Weighted cluster bounds for the t–J–V model on the three-leg ladder at n = 1/3

Spin-½ electrons move on an infinite one-dimensional lattice with sites A, B and C in each cell, and the operators c are projected so that no site is doubly occupied. Each cell's bonds, with the far end's cell offset in brackets, are of three types:
  α (legs): A–A(1), C–C(1)
  β (legs): B–B(1)
  γ (rungs): A–B, B–C
Coordination numbers are 3 for A and C, and 4 for B.

  H = Σ_bonds [−t T_ij + V n_i n_j + J(S_i·S_j − (1/4) n_i n_j)],

with T_ij = Σ_σ (c†_iσ c_jσ + h.c.), n_i = n_i↑ + n_i↓ and S_i the spin at i. Here t = 1, V = 0.5 and J = 0.2. There are n = 1/3 electrons per site, or 1 per cell, and e is the ground-state energy per site. How well do clusters of 2 to 10 sites bound e from below?

Bounds are rounded outwards (lower ones down, upper ones up), and levels are rounded down unless marked “about”. Unless stated otherwise, gaps and percentages come from the printed numbers.

Single bonds. Sharing each site's terms equally among its bonds writes H − μ Σ n_i, with μ = −3, as a sum of two-site operators h.
  α, 2 per cell (1 = A, 2 = A): h = −T_12 + 0.2 S_1·S_2 + 0.45 n_1 n_2 + (n_1 + n_2). With N = 0 to 2 electrons the lowest levels are 0, 0 and 2.3.
  β, 1 per cell (1 = B, 2 = B): h = −T_12 + 0.2 S_1·S_2 + 0.45 n_1 n_2 + 0.75(n_1 + n_2). The levels are 0, −0.25 and 1.8.
  γ, 2 per cell (1 = A, 2 = B): h = −T_12 + 0.2 S_1·S_2 + 0.45 n_1 n_2 + n_1 + 0.75 n_2. The levels are 0, 0.875 − 0.125√65 ≥ −0.1328 and 2.05.
A cell has ⟨Σ n_i⟩ = 1, so e ≥ [2 × (0) − 0.25 + 2 × (−0.1328) − 3]/3 ≥ −1.1719.

Upper bounds come from trial states. Uncorrelated sites, filled at random, have energy 1/12. A Fermi sea with one fixed spin direction on each site (a net spin of 0.17 per site) gives e ≤ −0.6324. Matrix-product states of bond dimension 16, 40 and 100 give e ≤ −0.6805, −0.6979 and −0.7040. A gap is the distance from a lower bound to −0.7040, relative to the energy 1/12 + 0.7040 ≈ 0.7873 gained over the uncorrelated sites.

Anderson's clusters. Averaging a ground state over the lattice's symmetries keeps its energy and gives equivalent terms equal means. The equivalent sites are A ~ C. So if a cluster operator h has the same total coefficient, for each type of term, as one cell of H − μ Σ n_i, then 3e − μ = ⟨h⟩, which is at least the lowest level λ of h over all sectors of particle number and Sᶻ. Each bound has its own best μ, and a cluster's means refer to a mixture of the lowest states of h with the right density. Several clusters (I, II, …) may share h, and then their λ add. In equal sharing, each of them counts once for every symmetric copy that it has per cell. The table gives the lower bound on e when each total is shared equally, and when the shares are optimized. Sites are named by position, so B1 is site B of cell 1.
row | sites | shape | bonds | largest sector | equal weights | optimized | gap | seconds
(a) | A0 B0 A1; A0 B0 B1 | path; path | 1α 1γ; 1β 1γ | 6 | −1.2035 | −1.1112 | 52% | <0.1
(b) | A0 B0 A1 B1 | 4-ring | 1α 1β 2γ | 12 | −0.9438 | −0.9438 | 30% | <0.1
(c) | A0 B0 C0 A1 B1 | 4-ring, one dangling site | 1α 1β 3γ | 30 | −1.0136 | −0.9367 | 30% | 0.1
(d) | A0 B0 A1 B1 A2 | 4-ring, one dangling site | 2α 1β 2γ | 30 | −0.9315 | −0.9045 | 25% | 0.1
(e) | A0 B0 C0 A1 B1 C1 | two 4-rings | 2α 1β 4γ | 90 | −0.9359 | −0.9359 | 29% | <0.1
(f) | A0 A1 B1 A2 B2 A3 | 4-ring, two dangling sites | 3α 1β 2γ | 90 | −0.9604 | −0.9025 | 25% | 0.1
(g) | A0 B0 C0 A1 B1 C1 B2 | two 4-rings, one dangling site | 2α 2β 4γ | 210 | −0.9047 | −0.8855 | 23% | 0.4
(h) | A0 B0 A1 B1 C1 A2 B2 | two 4-rings, one dangling site | 2α 2β 4γ | 210 | −0.8763 | −0.8388 | 17% | 0.4
(i) | A0 B0 C0 A1 B1 C1 A2 B2 | three 4-rings | 3α 2β 5γ | 560 | −0.8492 | −0.8191 | 15% | 1
(j) | A0 B0 A1 B1 C1 A2 B2 A3 | two 4-rings, two dangling sites | 3α 2β 4γ | 560 | −0.8588 | −0.8093 | 13% | 1
(k) | A0 B0 C0 A1 B1 C1 A2 B2 C2 | four 4-rings | 4α 2β 6γ | 1680 | −0.8225 | −0.8026 | 13% | 2
(l) | A0 A1 B1 A2 B2 C2 A3 B3 A4 | two 4-rings, three dangling sites | 4α 2β 4γ | 1680 | −0.8664 | −0.7981 | 12% | 2
(m) | A0 B0 C0 A1 B1 C1 A2 B2 C2 B3 | four 4-rings, one dangling site | 4α 3β 6γ | 4200 | −0.8032 | −0.7809 | 9.8% | 8
With equal weights (c), (e), (f) and (l) each lose to some smaller cluster. Optimized, (k) with 9 sites beats every equal-weight row. At equal size, optimized (f) beats (e), (j) beats (i) and (l) beats (k) despite having fewer bonds.

Number the sites as listed, from 1. Row (a) has bonds α 13, γ 12 in I and β 23, γ 12 in II. Its optimized weights, at μ = −1.45, round to
  h on I = −2 T_13 − 1.06 T_12 + 0.4 S_1·S_3 + 0.2 S_1·S_2 + 0.9 n_1 n_3 + 0.45 n_1 n_2 + 1.85 n_1 + 0.78 n_3 − 0.16 n_2.
  h on II = −T_23 − 0.94 T_12 + 0.2 S_2·S_3 + 0.2 S_1·S_2 + 0.45 n_2 n_3 + 0.45 n_1 n_2 + 0.27 n_1 + 1.27 n_2 + 0.34 n_3.
With 0, 1, 2, … electrons the lowest levels are about 0.00, −1.217, −0.99, 3.50 on I; 0.00, −0.667, −0.27, 2.58 on II. The proved minima give e ≥ [−1.2167 − 0.6667 − 1.45]/3 ≥ −1.1112.

Row (d) has bonds α 13 35, β 24, γ 12 34. Its optimized weights, at μ = −1.58, round to
  h = −1.04 T_13 − 0.96 T_35 − T_24 − 0.13 T_12 − 1.87 T_34 − 0.01 S_1·S_3 + 0.41 S_3·S_5 + 0.2 S_2·S_4 − 0.34 S_1·S_2 + 0.74 S_3·S_4 + 0.73 n_1 n_3 + 0.17 n_3 n_5 + 0.45 n_2 n_4 + 1.17 n_1 n_2 − 0.27 n_3 n_4 + 0.14 n_1 + 2.41 n_3 + 0.61 n_5 + 0.18 n_2 + 1.4 n_4.
The levels are about 0.00, −1.134, −1.133, −0.22, 1.92, 6.24. The proved minimum gives e ≥ [−1.1340 − 1.58]/3 ≥ −0.9047. A separate certificate, not shown, has less rounded coefficients, and its own minimum over all particle numbers gives −0.9045.

Row (f) has bonds α 12 24 46, β 35, γ 23 45. Its optimized weights, at μ = −1.33, round to
  h = −0.8(T_12 + T_46)/2 − 1.2 T_24 − T_35 − 2(T_23 + T_45)/2 + 0.36(S_1·S_2 + S_4·S_6)/2 + 0.04 S_2·S_4 + 0.2 S_3·S_5 + 0.4(S_2·S_3 + S_4·S_5)/2 + 0.61(n_1 n_2 + n_4 n_6)/2 + 0.29 n_2 n_4 + 0.45 n_3 n_5 + 0.9(n_2 n_3 + n_4 n_5)/2 + 0.19(n_1 + n_6)/2 + 2.47(n_2 + n_4)/2 + 1.33(n_3 + n_5)/2.
The levels are about 0.00, −1.22, −1.377, −1.19, −0.56, 2.05, 5.76. The proved minimum gives e ≥ [−1.3775 − 1.33]/3 = −0.9025.

Row (l) has bonds α 12 24 47 79, β 35 58, γ 23 45 56 78. In its certificate, at μ = −0.73, h is the sum over rows of the coefficient times the average of the operators.
operators | equal share | mean at equal shares (uncertified) | optimized coefficient, rounded
T_ij on α bonds, total −2:
  T_12, T_79 | 1/2 | 0.68 | −0.5
  T_24, T_47 | 1/2 | 0.44 | −1.5
T_ij on γ bonds, total −2:
  T_23, T_78 | 1/2 | 0.56 | −0.43
  T_45 | 1/4 | 0.50 | −1.28
  T_56 | 1/4 | 0.56 | −0.29
S_i·S_j on α bonds, total 0.4:
  S_1·S_2, S_7·S_9 | 1/2 | −0.005 | 0.7
  S_2·S_4, S_4·S_7 | 1/2 | −0.02 | −0.3
n_i n_j on α bonds, total 0.9:
  n_1 n_2, n_7 n_9 | 1/2 | 0.02 | 0.16
  n_2 n_4, n_4 n_7 | 1/2 | 0.09 | 0.74
S_i·S_j on γ bonds, total 0.4:
  S_2·S_3, S_7·S_8 | 1/2 | −0.03 | −0.16
  S_4·S_5 | 1/4 | −0.06 | −0.47
  S_5·S_6 | 1/4 | −0.01 | 1.03
n_i n_j on γ bonds, total 0.9:
  n_2 n_3, n_7 n_8 | 1/2 | 0.05 | 0.32
  n_4 n_5 | 1/4 | 0.08 | −0.63
  n_5 n_6 | 1/4 | 0.01 | 1.21
n_i on A and C, total 1.46:
  n_1, n_9 | 1/3 | 0.28 | 0.2
  n_2, n_7 | 1/3 | 0.48 | 0.53
  n_4 | 1/6 | 0.29 | 0.98
  n_6 | 1/6 | 0.19 | −0.25
n_i on B, total 0.73:
  n_3, n_8 | 2/3 | 0.27 | −0.06
  n_5 | 1/3 | 0.47 | 0.79
The terms that leave no choice add −(T_35 + T_58)/2 + 0.2(S_3·S_5 + S_5·S_8)/2 + 0.45(n_3 n_5 + n_5 n_8)/2.
The levels are about 0.00, −1.18, −1.649, −1.664, −1.658, −1.54, −1.35, −0.81, 0.39, 3.08. The proved minimum gives e ≥ [−1.6644 − 0.73]/3 ≥ −0.7982. A separate certificate with less rounded coefficients gives −0.7981. Equal weights let ⟨n_2⟩ exceed ⟨n_6⟩ by 0.29, and the optimum brings both to about 0.33.

Reweighting (l) gains 0.0683, or 42% of its gap at equal weights. By the unrounded bounds of separate runs, reweighting only n_i gives 52% of that gain, only n_i n_j gives 33%, only T_ij gives 32% and only S_i·S_j gives 15%. Reweighting all but n_i gives 74%, all but n_i n_j gives 98%, all but T_ij gives 81% and all but S_i·S_j gives 96%.

The gap 0.0941 of (l) splits among the terms of H by the difference of their uncertified means:
term | coefficient per site | mean in the bound | in the best trial state | part of the gap
T_ij on α bonds | −2/3 | 0.494 | 0.467 | 0.018
T_ij on β bonds | −1/3 | 0.478 | 0.403 | 0.025
T_ij on γ bonds | −2/3 | 0.513 | 0.449 | 0.043
S_i·S_j on α bonds | 2/15 | −0.012 | −0.017 | −0.001
n_i n_j on α bonds | 0.3 | 0.052 | 0.058 | 0.002
S_i·S_j on β bonds | 1/15 | −0.034 | −0.023 | 0.001
n_i n_j on β bonds | 0.15 | 0.064 | 0.075 | 0.002
S_i·S_j on γ bonds | 2/15 | −0.034 | −0.024 | 0.001
n_i n_j on γ bonds | 0.3 | 0.054 | 0.065 | 0.003

Result: −0.7809 ≤ e ≤ −0.7040, a gap of 9.8%. The lower bound comes from row (m), by a separate certificate that is not shown. The best mean-field energy found, −0.6324, is too high by 0.0716 to 0.1485.